Which rows of the Q and G conditions a lower bound can do without

Example 1: CS at 2.00 Å (singlet), in 6-31G*

CS, with its nuclei 2.00 Å apart along z. We keep 10 electrons in 26 localized RHF/6-31G* orbitals, and freeze 12 core electrons. Filled in Hartree–Fock: 1 = s(C), 2 = σ(C–S), 3 = πx(C–S), 4 = πy(C–S), 5 = s(S). Empty: 6 = σ*(C–S), 7 = πx*(C–S), 8 = πy*(C–S). Outer (empty, and beyond the valence shells): 9–17 = s, px, py, pz, dxy, dyz, dz², dxz, dx²−y² on C; 18–26 = s, px, py, pz, dxy, dyz, dz², dxz, dx²−y² on S.

H is the Hamiltonian in these orbitals, defined by its integrals rounded to doubles, and E₀ is its lowest singlet energy, in this finite basis and not the continuum. Energies are in millihartree, measured from the Hartree–Fock energy, rounded to −435.17339 hartree. Hartree–Fock means the solution that our iterations reach, which need not be the lowest. Bounds are proved, rounding errors included, and other numbers are only computed. The bounds are rounded outwards, and the windows between them come from the printed numbers, as do percentages. A solve can stop short of its optimum, usually by under 0.1 millihartree, so two solves of the same program can differ slightly.

A lower bound L comes from a semidefinite program that writes H − L as a sum of squares, plus terms that vanish at this electron number and spin. The P, Q and G conditions supply the squares O†O in which O is a sum of terms a_p a_q (P), of terms a†_p a†_q (Q), or of terms a†_p a_q and a constant (G). The T2′ condition supplies (C + u)†(C + u) + (C + v)(C + v)†, whose three-body parts cancel. Here C is a sum of cubic terms a†_p a_q a_r, and u and v are sums of single annihilators. We use the doublet part of T2′, in which C has spin ½ and is a sum of terms E_pq a_r, where E_pq = a†_p↑ a_q↑ + a†_p↓ a_q↓. The dual program minimizes the energy over one- and two-electron density matrices that give the vanishing terms a zero mean and no allowed square a negative one. No real state need have these relaxed density matrices. A square's mean is a quadratic form in its coefficients, so each condition says that this form's matrix has no negative eigenvalue. To write it, we normal-order the terms with respect to Hartree–Fock, and count distinct products of spin-orbital operators as orthonormal.

An upper bound comes from a trial state, for which we try two or more choices of orbitals and starting point, suggested by a rough solve with T2′, and keep the most promising. Apart from the bound, we compute the state's second-order perturbation correction, from a random sample of its terms if there are too many to sum.

A selected-CI trial state of about 2 million determinants in localized orbitals gives E₀ ≤ −310.8, and second-order perturbation theory would lower its energy by 0.50. P, Q and G give E₀ ≥ −394.9, so the window between the bounds is 84.1 wide.

We also impose T2′ on the 3968 index triples pqr with at most one outer index, and keep it throughout this search. Then E₀ ≥ −335.5, a window of 24.7.

Each of P, Q and G splits into blocks by the spin of O, with a row for each of its orthonormal two-operator terms. The table describes an optimal certificate, apart from its T2′ squares. A block's weight is the sum of its squared coefficients, its rank counts the orthogonal squares that weigh over 1 millihartree, and its slack is the mean of its squares in the trial state. A spin multiplet of squares counts once in the rank, and in full in the weight. With T2′, the ranks can depend on how many squares our solver starts with, and need not be what the optimum requires.
block | rows | rank | weight | slack
singlet P | 351 | 210 | 20000 | 2.6
triplet P | 325 | 180 | 22000 | 1.5
singlet Q | 351 | 2 | 440 | 0.7
triplet Q | 325 | 0 | under 1 | 0.0
singlet G | 676 | 55 | 11000 | 7.1
triplet G | 676 | 18 | 820 | 0.2

We now remove rows from Q and G, to make the program smaller. We sort the orbitals into classes: f = 1–5 (filled); e = 6–8 (empty valence); o = 9–26 (outer). The rows f†o of G are the terms a†_p a_q with p in f and q in o, the rows f†o† of Q are the terms a†_p a†_q, and ∗ is any orbital. Each round tries several removals, solves each roughly to find its loss, and keeps the one that loses least per row. We then solve that one accurately, so its bound can differ a little from what the loss suggests. Before solving, we find the rows' weight in the present certificate, and their deletion cost: the mean that the squares would have at the relaxed density matrices, where they now vanish, if we just deleted those terms.

A round's candidates are all such sets of rows, each within one block, that hold over 3.5% of the rows left in Q and G, counting as one any that would remove the same pairs of orbitals from the same block. If we have more than eight to choose from, we try the four with the lowest value of (deletion cost + 0.01 × weight + 0.3)/rows^1.5, and four others at random. We leave out of the tables any whose solve doesn't converge. We stop after 11 rounds, or sooner if our losses reach half the window of P, Q and G, or if a round has fewer than four removals to compare.

Round 1, with 2028 rows of Q and G. We try 8 of the 32 candidates.
removal | rows | weight | deletion cost
(a) f†o† from singlet Q | 90 | 1.7 | 0.14
(b) o†o† from triplet Q | 153 | 0.0 | 0.00
(c) o†∗† from triplet Q | 297 | 0.0 | 0.00
(d) ∗†∗† from triplet Q | 325 | 0.0 | 0.00
(e) o†∗ from singlet G | 468 | 3200 | 55.5
(f) ∗†f from singlet G | 130 | 910 | 146
(g) ∗†o from singlet G | 468 | 9600 | 54.6
(h) o†∗ from triplet G | 468 | 61 | 0.77
Losses (here and below, from the unrounded bounds), smallest first: (d) 0.01, (b) 0.01, (c) 0.01, (h) 0.09, (a) 0.17, (f) 73.7, (e) 86.9, (g) 87.2.
We remove (d), which leaves E₀ ≥ −335.5, a window of 24.7.

Round 2, with 1703 rows of Q and G. We try 8 of the 26 candidates.
removal | rows | weight | deletion cost
(a) f†o† from singlet Q | 90 | 1.7 | 0.14
(b) o†∗† from singlet Q | 315 | 4.8 | 3.2
(c) f†o from singlet G | 90 | 4200 | 31.3
(d) o†o from singlet G | 324 | 3100 | 19.6
(e) ∗†o from singlet G | 468 | 9600 | 54.6
(f) o†o from triplet G | 324 | 60 | 0.23
(g) o†∗ from triplet G | 468 | 61 | 0.77
(h) ∗†∗ from triplet G | 676 | 820 | 0.00
Losses, smallest first: (f) 0.07, (g) 0.08, (h) 0.09, (a) 0.15, (b) 1.2, (c) 27.5, (d) 79.5, (e) 87.2.
We remove (h), which leaves E₀ ≥ −335.6, a window of 24.8.

Round 3, with 1027 rows of Q and G. We try 8 of the 19 candidates.
removal | rows | weight | deletion cost
(a) f†o† from singlet Q | 90 | 1.8 | 0.15
(b) o†o† from singlet Q | 171 | 2.4 | 2.4
(c) o†∗† from singlet Q | 315 | 5.1 | 3.4
(d) ∗†∗† from singlet Q | 351 | 470 | 0.00
(e) f†o from singlet G | 90 | 4500 | 31.4
(f) f†∗ from singlet G | 130 | 6000 | 152
(g) o†o from singlet G | 324 | 3100 | 19.5
(h) ∗†f from singlet G | 130 | 900 | 146
Losses, smallest first: (a) 0.16, (b) 1.3, (c) 1.3, (d) 1.4, (e) 27.9, (h) 78.7, (g) 83.8, (f) 91.6.
We remove (a), which leaves E₀ ≥ −335.7, a window of 24.9.

Round 4, with 937 rows of Q and G. We try 8 of the 17 candidates.
removal | rows | weight | deletion cost
(a) e†o† from singlet Q | 54 | 0.8 | 0.74
(b) o†o† from singlet Q | 171 | 2.2 | 2.2
(c) o†∗† from singlet Q | 225 | 3.0 | 2.9
(d) ∗†∗† from singlet Q | 261 | 430 | 0.00
(e) f†o from singlet G | 90 | 4500 | 31.5
(f) o†e from singlet G | 54 | 32 | 3.0
(g) ∗†o from singlet G | 468 | 9900 | 54.6
(h) ∗†∗ from singlet G | 676 | 12000 | 3.7
Losses, smallest first: (a) 0.46, (b) 1.1, (d) 1.2, (c) 1.2, (f) 3.4, (e) 28.2, (g) 94.6, (h) 94.6.
We remove (d), which leaves E₀ ≥ −336.9, a window of 26.1.

Round 5, with 676 rows of Q and G. We try 8 of the 13 candidates.
removal | rows | weight | deletion cost
(a) f†f from singlet G | 25 | 840 | 36.8
(b) e†∗ from singlet G | 78 | 2500 | 105
(c) o†f from singlet G | 90 | 36 | 33.0
(d) o†e from singlet G | 54 | 31 | 3.0
(e) o†o from singlet G | 324 | 3100 | 20.0
(f) o†∗ from singlet G | 468 | 3200 | 56.6
(g) ∗†e from singlet G | 78 | 950 | 79.4
(h) ∗†∗ from singlet G | 676 | 12000 | 3.8
Losses, smallest first: (d) 3.3, (c) 22.4, (g) 40.0, (a) 47.8, (b) 50.1, (e) 83.8, (f) 92.4, (h) 94.4.
We remove (d), which leaves E₀ ≥ −340.3, a window of 29.5.

Round 6, with 622 rows of Q and G. We try 8 of the 12 candidates.
removal | rows | weight | deletion cost
(a) f†f from singlet G | 25 | 810 | 37.0
(b) f†o from singlet G | 90 | 4200 | 27.8
(c) e†o from singlet G | 54 | 2500 | 9.7
(d) o†o from singlet G | 324 | 3300 | 22.8
(e) o†∗ from singlet G | 414 | 3300 | 53.4
(f) ∗†e from singlet G | 24 | 860 | 74.6
(g) ∗†o from singlet G | 468 | 9900 | 54.2
(h) ∗†∗ from singlet G | 622 | 12000 | 4.3
Losses, smallest first: (c) 21.9, (b) 26.9, (f) 36.7, (a) 47.0, (d) 83.9, (e) 89.1, (h) 91.0, (g) 91.0.
We remove (h), which leaves E₀ ≥ −431.3, a window of 120.5.

In all, removing 100% of the rows of Q and G has taken the window from 24.7 to 120.5.

Example 2: the cation CH₄N⁺ (SMILES [CH2+]N), in 6-31G*

The definitions and methods carry over from above, with every symbol now referring to this example.

The cation CH₄N⁺ (SMILES [CH2+]N). Its nuclei are fixed at these points, in Å:
C 0 0 0.665
N 0 0 −0.595
H3 0 0.931 1.229
H4 0 −0.931 1.229
H5 0 −0.867 −1.14
H6 0 0.867 −1.14
We keep 12 electrons in 34 localized RHF/6-31G* orbitals, and freeze 4 core electrons. Filled in Hartree–Fock: 1 = σ(C–N), 2 = πx(C–N), 3 = σ(C–H3), 4 = σ(C–H4), 5 = σ(N–H5), 6 = σ(N–H6). Empty: 7 = σ*(C–N), 8 = πx*(C–N), 9 = σ*(C–H3), 10 = σ*(C–H4), 11 = σ*(N–H5), 12 = σ*(N–H6). Outer (empty, and beyond the valence shells): 13–21 = s, px, py, pz, dxy, dyz, dz², dxz, dx²−y² on C; 22–30 = s, px, py, pz, dxy, dyz, dz², dxz, dx²−y² on N; 31 = s on H3; 32 = s on H4; 33 = s on H5; 34 = s on H6.

Energies are in millihartree, measured from the Hartree–Fock energy, rounded to −94.38131 hartree.

A selected-CI trial state of about 1 million determinants in localized orbitals gives E₀ ≤ −304.0, and second-order perturbation theory would lower its energy by 3.3. P, Q and G give E₀ ≥ −385.9, so the window between the bounds is 81.9 wide.

The table describes an optimal certificate.
block | rows | rank | weight | slack
singlet P | 595 | 409 | 51000 | 14.3
triplet P | 561 | 335 | 97000 | 13.9
singlet Q | 595 | 11 | 1300 | 3.3
triplet Q | 561 | 0 | under 1 | 0.0
singlet G | 1156 | 167 | 54000 | 36.6
triplet G | 1156 | 106 | 29000 | 13.7

We now remove rows from Q and G, to make the program smaller. We sort the orbitals into classes: d = 17–21, 26–30 (outer d or f); f = 1–6 (filled); e = 7–12 (empty valence); o = 13–16, 22–25, 31–34 (other outer). The rows d†o of G are the terms a†_p a_q with p in d and q in o, the rows d†o† of Q are the terms a†_p a†_q, and ∗ is any orbital.

With P, Q and G alone, we pass over any candidate that has 30% or more of the weight that Q and G began with.

Round 1, with 3468 rows of Q and G. We try 8 of the 30 candidates.
removal | rows | weight | deletion cost
(a) d†∗† from triplet Q | 285 | 0.0 | 0.00
(b) e†∗† from triplet Q | 183 | 0.0 | 0.00
(c) o†∗† from triplet Q | 330 | 0.0 | 0.00
(d) ∗†∗† from triplet Q | 561 | 0.0 | 0.00
(e) o†∗ from singlet G | 408 | 2800 | 45.5
(f) f†∗ from triplet G | 204 | 22000 | 48.1
(g) ∗†d from triplet G | 340 | 14000 | 16.6
(h) ∗†o from triplet G | 408 | 11000 | 11.3
Losses (here and below, from the unrounded bounds), smallest first: (d) 0.00, (a) 0.00, (b) 0.00, (c) 0.00, (h) 13.8, (g) 27.0, (f) 44.1, (e) 239.
We remove (d), which leaves E₀ ≥ −385.9, a window of 81.9.

Round 2, with 2907 rows of Q and G. We try 8 of the 30 candidates.
removal | rows | weight | deletion cost
(a) d†o† from singlet Q | 120 | 0.9 | 0.93
(b) d†∗† from singlet Q | 295 | 11 | 5.7
(c) o†∗† from singlet Q | 342 | 5.8 | 3.2
(d) ∗†∗† from singlet Q | 595 | 1300 | 0.00
(e) d†∗ from singlet G | 340 | 6800 | 68.2
(f) ∗†e from singlet G | 204 | 7100 | 138
(g) o†d from triplet G | 120 | 300 | 0.59
(h) ∗†e from triplet G | 204 | 2500 | 27.6
Losses, smallest first: (g) 0.43, (a) 1.0, (c) 2.8, (b) 3.6, (d) 6.0, (h) 23.3, (e) 298, (f) 1860.
We remove (g), which leaves E₀ ≥ −386.3, a window of 82.3.

Round 3, with 2787 rows of Q and G. We try 8 of the 31 candidates.
removal | rows | weight | deletion cost
(a) d†o† from singlet Q | 120 | 1.0 | 0.97
(b) d†∗† from singlet Q | 295 | 11 | 5.8
(c) f†∗† from singlet Q | 189 | 1200 | 20.6
(d) o†∗† from singlet Q | 342 | 5.8 | 3.3
(e) ∗†∗† from singlet Q | 595 | 1200 | 0.00
(f) d†o from singlet G | 120 | 1300 | 2.0
(g) e†∗ from singlet G | 204 | 6700 | 195
(h) d†∗ from triplet G | 340 | 1900 | 9.7
Losses, smallest first: (a) 1.0, (f) 2.3, (d) 2.8, (b) 3.6, (c) 5.9, (e) 5.9, (h) 13.5, (g) 1830.
We remove (d), which leaves E₀ ≥ −389.1, a window of 85.1.

Round 4, with 2445 rows of Q and G. We try 8 of the 29 candidates.
removal | rows | weight | deletion cost
(a) d†∗† from singlet Q | 175 | 5.9 | 2.5
(b) f†∗† from singlet Q | 117 | 570 | 9.6
(c) ∗†∗† from singlet Q | 253 | 580 | 0.00
(d) d†∗ from singlet G | 340 | 7100 | 69.3
(e) d†d from triplet G | 100 | 1500 | 1.7
(f) d†o from triplet G | 120 | 320 | 0.46
(g) o†∗ from triplet G | 288 | 970 | 9.2
(h) ∗†d from triplet G | 220 | 14000 | 17.3
Losses, smallest first: (f) 0.34, (a) 1.4, (e) 1.8, (c) 3.1, (b) 3.2, (g) 12.2, (h) 28.8, (d) 302.
We remove (f), which leaves E₀ ≥ −389.5, a window of 85.5.

Round 5, with 2325 rows of Q and G. We try 8 of the 28 candidates.
removal | rows | weight | deletion cost
(a) d†∗† from singlet Q | 175 | 5.9 | 2.4
(b) ∗†∗† from singlet Q | 253 | 570 | 0.00
(c) e†∗ from singlet G | 204 | 7100 | 198
(d) o†o from singlet G | 144 | 1900 | 4.5
(e) ∗†o from singlet G | 408 | 17000 | 35.7
(f) o†o from triplet G | 144 | 840 | 0.81
(g) o†∗ from triplet G | 288 | 910 | 9.2
(h) ∗†o from triplet G | 288 | 11000 | 12.2
Losses, smallest first: (f) 1.1, (a) 1.5, (b) 3.1, (g) 12.3, (h) 16.3, (d) 26.5, (e) 255, (c) 1860.
We remove (f), which leaves E₀ ≥ −390.6, a window of 86.6.

Round 6, with 2181 rows of Q and G. We try 8 of the 27 candidates.
removal | rows | weight | deletion cost
(a) d†∗† from singlet Q | 175 | 5.8 | 2.3
(b) e†∗† from singlet Q | 117 | 22 | 7.9
(c) ∗†∗† from singlet Q | 253 | 540 | 0.00
(d) d†d from singlet G | 100 | 5400 | 7.6
(e) d†d from triplet G | 100 | 1200 | 1.2
(f) o†∗ from triplet G | 144 | 67 | 9.5
(g) ∗†e from triplet G | 204 | 3000 | 31.2
(h) ∗†o from triplet G | 144 | 11000 | 12.7
Losses, smallest first: (a) 1.4, (e) 2.1, (b) 2.9, (c) 3.0, (f) 11.2, (h) 15.2, (d) 26.4, (g) 29.1.
We remove (a), which leaves E₀ ≥ −392.0, a window of 88.0.

Round 7, with 2006 rows of Q and G. We try 8 of the 32 candidates.
removal | rows | weight | deletion cost
(a) ∗†∗† from singlet Q | 78 | 180 | 0.00
(b) o†e from singlet G | 72 | 180 | 3.8
(c) o†o from singlet G | 144 | 1900 | 4.5
(d) d†∗ from triplet G | 220 | 1400 | 11.8
(e) o†e from triplet G | 72 | 58 | 0.92
(f) o†∗ from triplet G | 144 | 67 | 9.5
(g) ∗†e from triplet G | 204 | 3300 | 33.7
(h) ∗†o from triplet G | 144 | 12000 | 12.4
Losses, smallest first: (e) 0.95, (a) 1.6, (f) 11.4, (b) 15.1, (h) 15.3, (d) 16.7, (c) 26.6, (g) 33.8.
We remove (e), which leaves E₀ ≥ −392.9, a window of 88.9.

Round 8, with 1934 rows of Q and G. We try 8 of the 30 candidates.
removal | rows | weight | deletion cost
(a) ∗†∗† from singlet Q | 78 | 180 | 0.00
(b) o†d from singlet G | 120 | 910 | 2.0
(c) o†e from singlet G | 72 | 190 | 4.0
(d) o†∗ from singlet G | 408 | 3000 | 48.5
(e) d†d from triplet G | 100 | 1200 | 1.2
(f) d†∗ from triplet G | 220 | 1300 | 11.8
(g) e†o from triplet G | 72 | 630 | 0.89
(h) ∗†f from triplet G | 204 | 660 | 61.1
Losses, smallest first: (g) 0.98, (a) 1.6, (e) 2.1, (b) 2.6, (c) 15.5, (f) 16.5, (h) 48.4, (d) 265.
We remove (g), which leaves E₀ ≥ −393.9, a window of 89.9.

Round 9, with 1862 rows of Q and G. We try 8 of the 28 candidates.
removal | rows | weight | deletion cost
(a) ∗†∗† from singlet Q | 78 | 190 | 0.00
(b) d†∗ from singlet G | 340 | 7100 | 70.7
(c) o†d from singlet G | 120 | 880 | 2.0
(d) o†e from singlet G | 72 | 200 | 4.1
(e) o†∗ from singlet G | 408 | 3000 | 48.4
(f) ∗†e from singlet G | 204 | 7400 | 146
(g) d†∗ from triplet G | 220 | 1200 | 11.8
(h) ∗†e from triplet G | 132 | 3200 | 33.7
Losses, smallest first: (a) 1.7, (c) 2.5, (d) 16.1, (g) 16.4, (h) 34.3, (e) 276, (b) 310, (f) 2000.
We remove (c), which leaves E₀ ≥ −396.4, a window of 92.4.

Round 10, with 1742 rows of Q and G. We try 8 of the 27 candidates.
removal | rows | weight | deletion cost
(a) ∗†∗† from singlet Q | 78 | 190 | 0.00
(b) d†o from singlet G | 120 | 1100 | 1.8
(c) e†∗ from singlet G | 204 | 6800 | 202
(d) o†e from singlet G | 72 | 190 | 4.1
(e) ∗†e from singlet G | 204 | 7400 | 146
(f) d†∗ from triplet G | 220 | 1200 | 12.5
(g) f†o from triplet G | 72 | 11000 | 11.6
(h) ∗†f from triplet G | 204 | 620 | 62.8
Losses, smallest first: (a) 1.7, (b) 3.1, (g) 14.9, (f) 17.3, (d) 18.1, (h) 53.9, (c) 1990, (e) 2000.
We remove (a), which leaves E₀ ≥ −398.1, a window of 94.1.

Round 11, with 1664 rows of Q and G. We try 8 of the 34 candidates.
removal | rows | weight | deletion cost
(a) d†o from singlet G | 120 | 1100 | 1.8
(b) e†o from singlet G | 72 | 2000 | 3.6
(c) e†∗ from singlet G | 204 | 7300 | 206
(d) o†e from singlet G | 72 | 190 | 4.2
(e) d†f from triplet G | 60 | 11 | 10.4
(f) d†e from triplet G | 60 | 54 | 0.92
(g) d†∗ from triplet G | 220 | 1100 | 12.3
(h) f†d from triplet G | 60 | 12000 | 14.6
Losses, smallest first: (f) 0.84, (a) 3.1, (e) 10.8, (g) 17.0, (d) 18.2, (h) 18.6, (b) 19.4, (c) 2090.
We remove (f), which leaves E₀ ≥ −399.0, a window of 95.0.

In all, removing 54% of the rows of Q and G has taken the window from 81.9 to 95.0.

Example 3: disulfur monoxide with its S2–S3 bond stretched to 2.25 Å, in 6-31G

The definitions and methods carry over from above, with every symbol now referring to this example.

Disulfur monoxide (OS₂, SMILES O=S=S, with its heavy atoms numbered from the left), with its S2–S3 bond stretched from 1.91 to 2.25 Å. Its nuclei are fixed at these points, in Å:
O −0.546 −1.649 0
S2 0.503 −0.651 0
S3 −0.23 1.476 0
We keep 18 electrons in 24 localized RHF/6-31G orbitals, and freeze 22 core electrons. Filled in Hartree–Fock: 1 = s(O), 2 = p(O), 3 = σ(O–S2), 4 = πz(O–S2), 5 = sp(S2), 6 = σ(S2–S3), 7 = s(S3), 8 = p(S3), 9 = pz(S3). Empty: 10 = σ*(O–S2), 11 = πz*(O–S2–S3), 12 = σ*(S2–S3). Outer (empty, and beyond the valence shells): 13–16 = s, px, py, pz on O; 17–20 = s, px, py, pz on S2; 21–24 = s, px, py, pz on S3.

Energies are in millihartree, measured from the Hartree–Fock energy, rounded to −869.60575 hartree.

A selected-CI trial state of about 2 million determinants in natural orbitals gives E₀ ≤ −313.5, and second-order perturbation theory would lower its energy by 4.2. P, Q and G give E₀ ≥ −402.0, so the window between the bounds is 88.5 wide.

The table describes an optimal certificate.
block | rows | rank | weight | slack
singlet P | 300 | 108 | 5900 | 6.9
triplet P | 276 | 75 | 15000 | 7.7
singlet Q | 300 | 37 | 3300 | 10.7
triplet Q | 276 | 13 | 1000 | 2.4
singlet G | 576 | 143 | 23000 | 46.1
triplet G | 576 | 87 | 8600 | 14.6

We now remove rows from Q and G, to make the program smaller. We sort the orbitals into classes: f = 1–9 (filled); e = 10–12 (empty valence); o = 13–24 (outer). The rows f†o of G are the terms a†_p a_q with p in f and q in o, the rows f†o† of Q are the terms a†_p a†_q, and ∗ is any orbital.

With P, Q and G alone, we pass over any candidate that has 30% or more of the weight that Q and G began with.

Round 1, with 1728 rows of Q and G. We try 8 of the 34 candidates.
removal | rows | weight | deletion cost
(a) f†∗† from singlet Q | 180 | 3300 | 42.5
(b) f†o† from triplet Q | 108 | 100 | 1.5
(c) f†∗† from triplet Q | 171 | 1000 | 0.44
(d) o†o† from triplet Q | 66 | 0.0 | 0.04
(e) o†∗† from triplet Q | 210 | 100 | 1.5
(f) ∗†∗† from triplet Q | 276 | 1000 | 0.00
(g) f†f from triplet G | 81 | 1600 | 8.0
(h) f†o from triplet G | 108 | 3900 | 15.8
Losses (here and below, from the unrounded bounds), smallest first: (d) 0.04, (b) 1.1, (e) 1.2, (c) 2.1, (f) 2.1, (h) 12.1, (g) 15.2, (a) 57.2.
We remove (d), which leaves E₀ ≥ −402.0, a window of 88.5.

Round 2, with 1662 rows of Q and G. We try 8 of the 33 candidates.
removal | rows | weight | deletion cost
(a) f†o† from singlet Q | 108 | 85 | 2.4
(b) o†o† from singlet Q | 78 | 8.8 | 8.7
(c) f†o† from triplet Q | 108 | 100 | 1.4
(d) o†∗† from triplet Q | 144 | 100 | 1.4
(e) ∗†∗† from triplet Q | 210 | 980 | 0.00
(f) o†∗ from singlet G | 288 | 3000 | 139
(g) f†o from triplet G | 108 | 3900 | 15.8
(h) o†f from triplet G | 108 | 14 | 13.0
Losses, smallest first: (d) 1.1, (c) 1.1, (e) 2.0, (a) 5.1, (h) 9.0, (b) 9.1, (g) 12.1, (f) 4070.
We remove (d), which leaves E₀ ≥ −403.2, a window of 89.7.

Round 3, with 1518 rows of Q and G. We try 8 of the 30 candidates.
removal | rows | weight | deletion cost
(a) f†o† from singlet Q | 108 | 88 | 2.4
(b) o†∗† from singlet Q | 222 | 110 | 19.3
(c) ∗†∗† from singlet Q | 300 | 3400 | 0.00
(d) f†∗† from triplet Q | 63 | 410 | 0.06
(e) f†f from triplet G | 81 | 1800 | 9.1
(f) e†∗ from triplet G | 72 | 1600 | 20.7
(g) o†∗ from triplet G | 288 | 1100 | 15.9
(h) ∗†o from triplet G | 288 | 6400 | 21.2
Losses, smallest first: (d) 0.89, (a) 5.2, (b) 18.8, (e) 18.8, (f) 19.7, (g) 22.1, (h) 31.0, (c) 58.1.
We remove (d), which leaves E₀ ≥ −404.0, a window of 90.5.

Round 4, with 1455 rows of Q and G. We try 8 of the 28 candidates.
removal | rows | weight | deletion cost
(a) f†o† from singlet Q | 108 | 92 | 2.5
(b) f†∗† from singlet Q | 180 | 3300 | 43.8
(c) o†o† from singlet Q | 78 | 8.5 | 8.4
(d) o†∗† from singlet Q | 222 | 110 | 18.9
(e) ∗†∗† from singlet Q | 300 | 3400 | 0.00
(f) ∗†e from singlet G | 72 | 3300 | 163
(g) e†∗ from triplet G | 72 | 1700 | 21.6
(h) o†∗ from triplet G | 288 | 1100 | 16.2
Losses, smallest first: (a) 5.2, (c) 8.9, (d) 18.9, (g) 22.1, (h) 22.6, (b) 65.6, (e) 65.6, (f) 2180.
We remove (a), which leaves E₀ ≥ −409.3, a window of 95.8.

Round 5, with 1347 rows of Q and G. We try 8 of the 27 candidates.
removal | rows | weight | deletion cost
(a) f†∗† from singlet Q | 72 | 2600 | 41.3
(b) o†o† from singlet Q | 78 | 7.3 | 7.2
(c) o†∗† from singlet Q | 114 | 15 | 13.9
(d) ∗†∗† from singlet Q | 192 | 2600 | 0.00
(e) o†o from triplet G | 144 | 1100 | 2.8
(f) o†∗ from triplet G | 288 | 1200 | 18.0
(g) ∗†e from triplet G | 72 | 850 | 18.0
(h) ∗†∗ from triplet G | 576 | 11000 | 0.00
Losses, smallest first: (e) 5.7, (b) 7.7, (c) 13.7, (g) 16.0, (f) 25.3, (a) 60.4, (d) 60.4, (h) 62.6.
We remove (e), which leaves E₀ ≥ −415.0, a window of 101.5.

Round 6, with 1203 rows of Q and G. We try 8 of the 27 candidates.
removal | rows | weight | deletion cost
(a) o†o† from singlet Q | 78 | 7.9 | 7.8
(b) o†∗† from singlet Q | 114 | 17 | 15.4
(c) ∗†∗† from singlet Q | 192 | 2800 | 0.00
(d) f†f from singlet G | 81 | 4300 | 102
(e) f†∗ from triplet G | 216 | 8800 | 40.7
(f) o†∗ from triplet G | 144 | 38 | 18.5
(g) ∗†o from triplet G | 144 | 7200 | 28.5
(h) ∗†∗ from triplet G | 432 | 10000 | 0.00
Losses, smallest first: (a) 8.6, (b) 15.4, (f) 19.6, (g) 37.2, (e) 56.4, (h) 56.8, (c) 61.7, (d) 8660.
We remove (a), which leaves E₀ ≥ −423.7, a window of 110.2.

Round 7, with 1125 rows of Q and G. We try 8 of the 25 candidates.
removal | rows | weight | deletion cost
(a) f†f† from singlet Q | 45 | 1500 | 28.6
(b) ∗†∗† from singlet Q | 114 | 1800 | 0.00
(c) f†o from singlet G | 108 | 10000 | 102
(d) o†o from singlet G | 144 | 2800 | 25.6
(e) f†o from triplet G | 108 | 6700 | 29.8
(f) o†f from triplet G | 108 | 24 | 22.9
(g) o†∗ from triplet G | 144 | 47 | 24.3
(h) ∗†∗ from triplet G | 432 | 11000 | 0.00
Losses, smallest first: (f) 25.9, (g) 28.7, (e) 37.5, (a) 50.6, (b) 53.1, (h) 64.3, (c) 953, (d) 4640.
We remove (h), which leaves E₀ ≥ −488.0, a window of 174.5.

In all, removing 60% of the rows of Q and G has taken the window from 88.5 to 174.5.

Example 4: disulfur monoxide with its O–S2 bond stretched to 1.90 Å, in 6-31G

The definitions and methods carry over from above, with every symbol now referring to this example.

Disulfur monoxide (OS₂, SMILES O=S=S, with its heavy atoms numbered from the left), with its O–S2 bond stretched from 1.45 to 1.90 Å. Its nuclei are fixed at these points, in Å:
O −0.853 −1.769 0
S2 0.524 −0.46 0
S3 −0.098 1.345 0
We keep 18 electrons in 24 localized RHF/6-31G orbitals, and freeze 22 core electrons. Filled in Hartree–Fock: 1 = s(O), 2 = p(O), 3 = pz(O), 4 = σ(O–S2), 5 = sp(S2), 6 = σ(S2–S3), 7 = πz(S2–S3), 8 = s(S3), 9 = p(S3). Empty: 10 = σ*(O–S2), 11 = σ*(S2–S3), 12 = πz*(S2–S3). Outer (empty, and beyond the valence shells): 13–16 = s, px, py, pz on O; 17–20 = s, px, py, pz on S2; 21–24 = s, px, py, pz on S3.

Energies are in millihartree, measured from the Hartree–Fock energy, rounded to −869.59837 hartree.

A selected-CI trial state of about 500,000 determinants in natural orbitals gives E₀ ≤ −324.6, and second-order perturbation theory would lower its energy by 8.7. P, Q and G give E₀ ≥ −421.9, so the window between the bounds is 97.3 wide.

The table describes an optimal certificate.
block | rows | rank | weight | slack
singlet P | 300 | 110 | 6100 | 7.4
triplet P | 276 | 75 | 15000 | 7.7
singlet Q | 300 | 38 | 3300 | 12.3
triplet Q | 276 | 13 | 680 | 1.9
singlet G | 576 | 144 | 22000 | 52.7
triplet G | 576 | 86 | 8200 | 15.3

We now remove rows from Q and G, to make the program smaller. We sort the orbitals into classes: π = 7 (filled π); Π = 12 (empty π); f = 1–6, 8, 9 (other filled); e = 10, 11, 13–24 (other empty). The rows π†e of G are the terms a†_p a_q with p in π and q in e, the rows π†e† of Q are the terms a†_p a†_q, and ∗ is any orbital.

With P, Q and G alone, we pass over any candidate that has 30% or more of the weight that Q and G began with.

Round 1, with 1728 rows of Q and G. We try 8 of the 28 candidates.
removal | rows | weight | deletion cost
(a) f†∗† from singlet Q | 164 | 3100 | 38.3
(b) f†∗† from triplet Q | 156 | 610 | 1.4
(c) e†e† from triplet Q | 91 | 0.2 | 0.14
(d) e†∗† from triplet Q | 231 | 440 | 1.3
(e) ∗†∗† from triplet Q | 276 | 680 | 0.00
(f) e†e from singlet G | 196 | 4800 | 73.8
(g) ∗†f from singlet G | 192 | 3500 | 289
(h) f†f from triplet G | 64 | 1600 | 8.7
Losses (here and below, from the unrounded bounds), smallest first: (c) 0.09, (d) 1.4, (b) 1.6, (e) 1.7, (h) 16.3, (a) 75.0, (f) 5880, (g) 6200.
We remove (c), which leaves E₀ ≥ −422.0, a window of 97.4.

Round 2, with 1637 rows of Q and G. We try 8 of the 27 candidates.
removal | rows | weight | deletion cost
(a) e†∗† from singlet Q | 245 | 280 | 34.0
(b) f†e† from triplet Q | 112 | 400 | 1.0
(c) f†∗† from triplet Q | 156 | 570 | 1.2
(d) e†∗† from triplet Q | 140 | 420 | 1.1
(e) ∗†∗† from triplet Q | 185 | 640 | 0.00
(f) e†e from singlet G | 196 | 4800 | 73.9
(g) e†∗ from singlet G | 336 | 5100 | 267
(h) e†f from triplet G | 112 | 31 | 25.2
Losses, smallest first: (b) 1.2, (d) 1.3, (c) 1.5, (e) 1.6, (h) 12.5, (a) 36.3, (f) 5900, (g) 6510.
We remove (e), which leaves E₀ ≥ −423.6, a window of 99.0.

Round 3, with 1452 rows of Q and G. We try 8 of the 23 candidates.
removal | rows | weight | deletion cost
(a) f†e† from singlet Q | 112 | 230 | 8.2
(b) e†∗† from singlet Q | 245 | 300 | 34.4
(c) ∗†∗† from singlet Q | 300 | 3300 | 0.00
(d) e†f from singlet G | 112 | 180 | 170
(e) f†e from triplet G | 112 | 4000 | 22.9
(f) e†f from triplet G | 112 | 31 | 25.5
(g) e†∗ from triplet G | 336 | 2300 | 29.2
(h) ∗†∗ from triplet G | 576 | 8800 | 0.00
Losses, smallest first: (f) 12.7, (e) 16.0, (a) 16.6, (g) 34.3, (b) 41.7, (h) 52.3, (c) 87.2, (d) 1010.
We remove (h), which leaves E₀ ≥ −475.9, a window of 151.3.

In all, removing 49% of the rows of Q and G has taken the window from 97.3 to 151.3.